Spectral gap of a quantum graph with twelve vertices and 18 wires

The wires are AC, BD, DE, EF, GJ, HJ, IJ, IK of length 1; AB, AF, BI, CG, CL, DK, FG, HI of length 2; EK, GH of length 3. The Hamiltonian is −d²/dx², with ψ continuous and outgoing slopes that add up to zero at each vertex, so λ₁ = 0. Bound the gap λ₂. How far does it rise when two vertices are merged?

Bounds are rounded outwards (lower ones down, upper ones up). Percentages and ratios come from the printed bounds.

Cutting CL disconnects the graph, so rearrangement compares it only with an interval of the same length 30 (Nicaise): λ₂ ≥ π²/900 ≥ 0.0109.

From above, take ψ linear on each wire, with A = 4, B = −1, C = 7, D = −3, E = −2, F = 0, G = 1, H = −2, I = −3, J = −2, K = −4, L = 11.

wire | ℓ | ∫ψ′² | ∫ψ | ∫ψ²
AB | 2 | 25/2 | 3 | 26/3
AC | 1 | 9 | 11/2 | 31
AF | 2 | 8 | 4 | 32/3
BD | 1 | 4 | −2 | 13/3
BI | 2 | 2 | −4 | 26/3
CG | 2 | 18 | 8 | 38
CL | 2 | 8 | 18 | 494/3
DE | 1 | 1 | −5/2 | 19/3
DK | 2 | 1/2 | −7 | 74/3
EF | 1 | 4 | −1 | 4/3
EK | 3 | 4/3 | −9 | 28
FG | 2 | 1/2 | 1 | 2/3
GH | 3 | 3 | −3/2 | 3
GJ | 1 | 9 | −1/2 | 1
HI | 2 | 1/2 | −5 | 38/3
HJ | 1 | 0 | −2 | 4
IJ | 1 | 1 | −5/2 | 19/3
IK | 1 | 1 | −7/2 | 37/3
all | 30 | 250/3 | −1 | 1099/3

With its mean removed, λ₂ ≤ (250/3)/(1099/3 − (−1)²/30) = 2500/10989 ≤ 0.2276.

On all such functions, ∫ψ′² − 0.21∫ψ² has the diagonal (1.65, 1.65, 1.65, 2.22, 1.983, 1.65, 1.773, 1.413, 2.58, 2.79, 1.413, 0.36) and the off-diagonals −1.035 for ℓ = 1, −0.57 for ℓ = 2 and −0.4383 for ℓ = 3. Of its pivots 1.65, 1.45, 0.913, 1.41, 1.22, −0.017, 56.8, 1.41, 2.64, 1.81, 1.20, 0.034, one is negative, so these functions' gap exceeds 0.21. The rest of a general ψ vanishes at the vertices, adds its energy without a cross term, and costs at least π²/9. By Cauchy–Schwarz, 1/λ₂ ≤ 1/0.21 + 9/π², so λ₂ ≥ 0.1762. Dividing the wires into equal elements, the same two arguments give:

length | nodes | lower | upper | width/upper | time
1 | 24 | 0.2065 | 0.2110 | 2.1% | 3 ms
1/2 | 54 | 0.2071 | 0.2083 | 0.58% | 5 ms
1/4 | 114 | 0.20728 | 0.20757 | 0.14% | 10 ms
1/8 | 234 | 0.207325 | 0.207394 | 0.033% | 60 ms

On a wire of length ℓ, a solution of energy k² is fixed by its end values, which allows an exact count. The number of levels below k² is Σ⌊kℓ/π⌋ plus the number of negative Gaussian pivots of the vertex matrix with diagonal Σ cot kℓ and off-diagonals −1/sin kℓ.

Here every kℓ is below π, so only the pivots count.

k | pivots, A to L | count
0.45534 | 3.59, 3.15, 1.95, 3.05, 2.60, −0.300, 19.4, 2.97, 5.59, 3.35, 2.22, 2.2×10⁻⁵ | 1
0.45535 | 3.59, 3.15, 1.95, 3.05, 2.60, −0.300, 19.4, 2.97, 5.59, 3.35, 2.22, −4.5×10⁻⁵ | 2

The count alone gives 0.2073345 ≤ λ₂ ≤ 0.2073437, and its lower bound is 19 times the first one.

Merging is one constraint, so the new gap lies between λ₂ and λ₃. The same count gives λ₃ ≤ 0.2562, and is repeated for eight of the 66 pairs, starting where the trial ψ differs most.

merged | trial ψ at its vertices | new λ₂ ≥ | new λ₂ ≤ | change of midpoint
K with L | −4, 11 | 0.25595 | 0.25596 | +23%
C with D | 7, −3 | 0.24962 | 0.24964 | +20%
A with I | 4, −3 | 0.23877 | 0.23878 | +15%
A with F | 4, 0 | 0.23215 | 0.23217 | +12%
E with G | −2, 1 | 0.21294 | 0.21295 | +2.7%
F with H | 0, −2 | 0.20994 | 0.20995 | +1.3%
D with H | −3, −2 | 0.20755 | 0.20756 | +0.10%
E with H | −2, −2 | 0.20735 | 0.20736 | +0.008%

Among these, the largest rise is 23%, for K with L.